Hydrogen in a lens-shaped cavity and an electric field

Hard paraboloids keep an electron to r + z < 2 and r − z < 4, with H = −½∇² − 1/r − z, in atomic units. Enclose E, the lowest level with L_z = 2, in the 3D continuum.

Bounds are rounded outwards (lower ones down, upper ones up), as are the least and greatest ratios before they are added. Gaps come from the printed numbers.

The cavity runs from z = −2 to 1, so the free atom gives E ≥ −1/18 − 1.

With ξ = r + z, η = r − z and ψ = (x + iy)² f(ξ)g(η), r(H − ε)ψ/ψ = α(ξ) + β(η) − 1, where
  αf = −ξf″ − 3f′ + (−0.25ξ² − ½εξ)f,
  βg = −ηg″ − 3g′ + (0.25η² − ½εη)g.
For positive f and g that vanish at the wall, min α + min β ≥ 1 proves E ≥ ε, and max α + max β ≤ 1 proves E ≤ ε, since (H − ε)ψ/ψ then has one sign (Barta). Put ξ = 2t in f and η = 4t in g, with derivatives in t from now on. When a quotient's numerator and denominator are expanded in t^j(1 − t)^(n − j), it is a weighted mean of the ratios of their coefficients.

At ε = 3.4:
  αf = −½t f″ − 1.5f′ − (3.4t + t²)f, and a finite α needs f″(1) = −3f′(1),
  f = (1 − t)(12 − t − 6t² + t⁴) = 12 − 13t − 5t² + 6t³ + t⁴ − t⁵,
  α = (19.5 − 1.3t − 14.1t² + 3.9t³ + 6t⁴ − 3.4t⁵ − t⁶)/(12 − t − 6t² + t⁴),
  with ratios 19.5/12 ≈ 1.6250, 115.7/71 ≈ 1.6296, 271.9/169 ≈ 1.6089, 324.5/206 ≈ 1.5752, 212.6/135 ≈ 1.5748, 74.4/45 ≈ 1.6533, 9.6/6 ≈ 1.6000.
  βg = −0.25t g″ − 0.75g′ − (6.8t − 4t²)g, and a finite β needs g″(1) = −3g′(1),
  g = (1 − t)(3 + 4t − 7t² + 3t⁴ − t⁵) = 3 + t − 11t² + 7t³ + 3t⁴ − 4t⁵ + t⁶,
  β = (−0.75 + 0.85t − 20.2t² + 40.6t³ − 16t⁴ − 20.4t⁵ + 18.8t⁶ − 4t⁷)/(3 + 4t − 7t² + 3t⁴ − t⁵),
  with ratios −0.75/3 ≈ −0.2500, −4.4/25 ≈ −0.1760, −30.85/80 ≈ −0.3856, −73.9/130 ≈ −0.5685, −64.85/118 ≈ −0.5496, −29.8/61 ≈ −0.4885, −8.75/17 ≈ −0.5147, −1.1/2 ≈ −0.5500.
Since 1.574 − 0.569 > 1, E ≥ 3.4.

At ε = 3.8:
  αf = −½t f″ − 1.5f′ − (3.8t + t²)f,
  f = (1 − t)(3 + 3t − 6t² + 2t³) = 3 − 9t² + 8t³ − 2t⁴,
  α = (24.6t − 38.4t² + 19.8t³ − 1.6t⁴ − 2t⁵)/(3 + 3t − 6t² + 2t³),
  with ratios 0/3 ≈ 0.000, 24.6/18 ≈ 1.367, 60/36 ≈ 1.667, 52.2/32 ≈ 1.631, 21.2/13 ≈ 1.631, 2.4/2 ≈ 1.200.
  βg = −0.25t g″ − 0.75g′ − (7.6t − 4t²)g,
  g = (1 − t)(2 + 5t − 3t² − 8t³ + 8t⁴ − 2t⁵) = 2 + 3t − 8t² − 5t³ + 16t⁴ − 10t⁵ + 2t⁶,
  β = (−2.25 − 1.45t + 2.5t² − 20.7t³ + 72.8t⁴ − 92.8t⁵ + 47.2t⁶ − 8t⁷)/(2 + 5t − 3t² − 8t³ + 8t⁴ − 2t⁵),
  with ratios −2.25/2 ≈ −1.125, −17.2/19 ≈ −0.905, −53.45/69 ≈ −0.775, −108.7/122 ≈ −0.891, −92.75/116 ≈ −0.800, −42.6/61 ≈ −0.698, −14.75/17 ≈ −0.868, −2.7/2 ≈ −1.350.
Since 1.67 − 0.69 < 1, E ≤ 3.8.

Polynomials fitted to flatten α and β do better, and are checked exactly. Numerical solutions guide the fits and each ε. The ranges are taken at ε ≈ E, and gaps are relative to the rise 3.56 above the free level. Degree 2 gave no enclosure.
degree | range of α | range of β | lower | upper | relative gap | seconds
3 | 0.84 | 1.9 | 3.2 | 5.5 | 0.65 | 0.1
4 | 0.11 | 0.23 | 3.38 | 3.70 | 0.090 | 0.2
6 | 0.0029 | 0.017 | 3.499 | 3.514 | 0.0042 | 0.1
8 | 3.4e-5 | 0.0011 | 3.50623 | 3.50707 | 2.4e-4 | 0.1
11 | 1.4e-8 | 2.6e-6 | 3.5066403 | 3.5066422 | 5.3e-7 | 0.2
15 | 3.0e-13 | 1.0e-9 | 3.50664123442 | 3.50664123519 | 2.2e-10 | 0.2
α and β approach the separation constants 1.556 and −0.556 (uncertified).

Varying the coefficient of z:
coefficient of z | lower | upper
1 | 2.179878 | 2.179879
0 | 2.890355 | 2.890356
−1 | 3.506641 | 3.506642
−2 | 4.019326 | 4.019327
E is concave in that coefficient, so at −1 the chords give −0.62 ≤ ⟨z⟩ ≤ −0.51.